Sums of squares for a spin-½ chain with XZ, ZX, X and Z terms

Each site n ∈ ℤ has a spin ½, with Pauli matrices Xₙ, Yₙ, Zₙ, and

H = Σₙ [XₙZₙ₊₁ + ZₙXₙ₊₁ − 0.5 Xₙ + 0.5 Zₙ].

Bound the ground-state energy per site, e, by writing H as a constant plus squares.

Bounds are rounded outwards (lower ones down, upper ones up), but values after ≈ are rounded to the nearest. Gaps come from the printed numbers.

Term by term, e ≥ −3. Anticommuting terms do better, with a term shared among its translates where that helps: (−0.5X₁ + 0.5Z₁)² = 0.5, (0.5X₁Z₂ + 0.5X₂Z₃)² = 0.5 and (0.5Z₁X₂ + 0.5Z₂X₃)² = 0.5, so e ≥ −√0.5 − √0.5 − √0.5 ≥ −2.122.

A square A†A has a nonnegative mean, and a Pauli string's lies in [−1, 1]. Write ≃ for equality once summed over translates.
A = 12 − 4X₂ + 4Z₂ + 5Z₁X₂ + 5Z₂X₃ has A†A = 226 − 40Z₁ − 96X₂ + 96Z₂ + 40X₃ + 120Z₁X₂ + 120Z₂X₃ ≃ 226 − 56X₁ + 56Z₁ + 240Z₁X₂.
B = 12 − 4X₂ + 4Z₂ + 5X₁Z₂ + 5X₂Z₃ has B†B = 226 + 40X₁ − 96X₂ + 96Z₂ − 40Z₃ + 120X₁Z₂ + 120X₂Z₃ ≃ 226 − 56X₁ + 56Z₁ + 240X₁Z₂.
The summand of H is then ≃ (1/240) A†A + (1/240) B†B − 113/60 − (1/30) X₁ + (1/30) Z₁, so e ≥ −113/60 − 1/30 − 1/30 = −39/20 ≈ −1.9500.

A better choice:
C = 12 − 4X₂ + 4Z₂ + 3X₁Z₂ + 3Z₁X₂ + 3X₂Z₃ + 3Z₂X₃ has C†C = 212 + 24X₁ − 24Z₁ − 96X₂ + 96Z₂ + 24X₃ − 24Z₃ + 72X₁Z₂ + 18Y₁Y₂ + 72Z₁X₂ + 72X₂Z₃ + 18Y₂Y₃ + 72Z₂X₃ + 18X₁X₃ + 18Z₁Z₃ ≃ 212 − 48X₁ + 48Z₁ + 144X₁Z₂ + 36Y₁Y₂ + 144Z₁X₂ + 18X₁X₃ + 18Z₁Z₃.
D = 2Y₁ − iX₂ − Y₂ − iZ₂ − Y₃ − 4iX₁Z₂ + 4iZ₁X₂ − 4iX₂Z₃ + 4iZ₂X₃ has D†D = 72 + 8X₁ − 8Z₁ − 2X₂ + 2Z₂ − 8X₃ + 8Z₃ − 24X₁X₂ − 36Y₁Y₂ − 24Z₁Z₂ − 30Y₂Y₃ − 32X₁X₃ − 4Y₁Y₃ − 32Z₁Z₃ ≃ 72 − 2X₁ + 2Z₁ − 24X₁X₂ − 66Y₁Y₂ − 24Z₁Z₂ − 32X₁X₃ − 4Y₁Y₃ − 32Z₁Z₃.
E = 6X₁ − 4iY₁ + 6Z₁ + 10X₂ − 12iY₂ + 10Z₂ + 3iY₃ − 2iY₄ − X₁Z₂ + Z₁X₂ has E†E = 447 − 68X₁ + 68Z₁ − 228X₂ + 228Z₂ + 136X₁X₂ + 120X₁Z₂ + 94Y₁Y₂ + 120Z₁X₂ + 136Z₁Z₂ − 72Y₂Y₃ − 12Y₃Y₄ − 24Y₁Y₃ + 48Y₂Y₄ + 16Y₁Y₄ ≃ 447 − 296X₁ + 296Z₁ + 136X₁X₂ + 120X₁Z₂ + 10Y₁Y₂ + 120Z₁X₂ + 136Z₁Z₂ + 24Y₁Y₃ + 16Y₁Y₄.
The summand of H is then ≃ 0.00643 C†C + 0.0036 D†D + 0.00062 E†E − 1.8995 − 0.00064 X₁ + 0.00064 Z₁ + 0.00208 X₁X₂ − 0.00032 X₁Z₂ − 0.00008 Y₁Y₂ − 0.00032 Z₁X₂ + 0.00208 Z₁Z₂ − 0.00054 X₁X₃ − 0.00048 Y₁Y₃ − 0.00054 Z₁Z₃ − 0.00992 Y₁Y₄, so e ≥ −1.91714, after subtracting the sizes of the leftover strings.

Matrix-product states of bond dimension χ give e ≤ −1.85390 (χ = 2) and −1.85472 (χ = 4 to 32). From its unrounded means, the best has ⟨C†C⟩ = 2.25, ⟨D†D⟩ = 7.27 and ⟨E†E⟩ = 6.3. With their weights these contribute 0.0145 + 0.0262 + 0.0039 = 0.0446 to its excess of about 0.0624 over −1.91714, and the leftover strings the rest. The best product state found has −1.70711, which puts the correlation energy at about 0.14761. Gaps to −1.85472 below are fractions of that.

A semidefinite program finds the best squares built from all strings, of limited length, in a window of sites, with leftover terms of H bounded by their size:

most factors | most sites spanned | window | strings | e ≥ | gap | time
1 | 1 | 4 | 13 | −2.169 | 213% | 0.01 s
1 | 1 | 12 | 37 | −2.156 | 204% | 0.03 s
2 | 2 | 4 | 40 | −1.870 | 10% | 0.03 s
2 | 2 | 10 | 112 | −1.85510 | 0.26% | 0.4 s
2 | 3 | 6 | 100 | −1.8565 | 1.2% | 0.3 s
3 | 3 | 4 | 112 | −1.870 | 10% | 0.2 s
3 | 3 | 6 | 208 | −1.8564 | 1.1% | 2 s
2 | 3 | 10 | 184 | −1.85484 | 0.081% | 3 s

So −1.85484 ≤ e ≤ −1.85472. The lower bound comes from the row (2, 3, 10), by a separate certificate that is not printed. The row (2, 2, 10) falls from −1.85510 to −1.8595 when the squares may not use Yₙ anywhere, −1.8564 without ZₙZₙ₊₁, −1.8564 without XₙXₙ₊₁, −1.8560 without Zₙ, −1.8560 without Xₙ, −1.85524 without ZₙXₙ₊₁, −1.85524 without XₙZₙ₊₁ and −1.85517 without the identity. Other strings, which it uses no more than these, were not tested.

uncertified mean | best row's optimum | trial state
XₙZₙ₊₁ | −0.605 | −0.605
ZₙXₙ₊₁ | −0.605 | −0.605
Xₙ | 0.644 | 0.645
Zₙ | −0.644 | −0.645
XₙXₙ₊₁ | 0.307 | 0.307
YₙYₙ₊₁ | 0.265 | 0.265
ZₙZₙ₊₁ | 0.307 | 0.307
XₙXₙ₊₂ | 0.468 | 0.468
YₙYₙ₊₂ | −0.010 | −0.010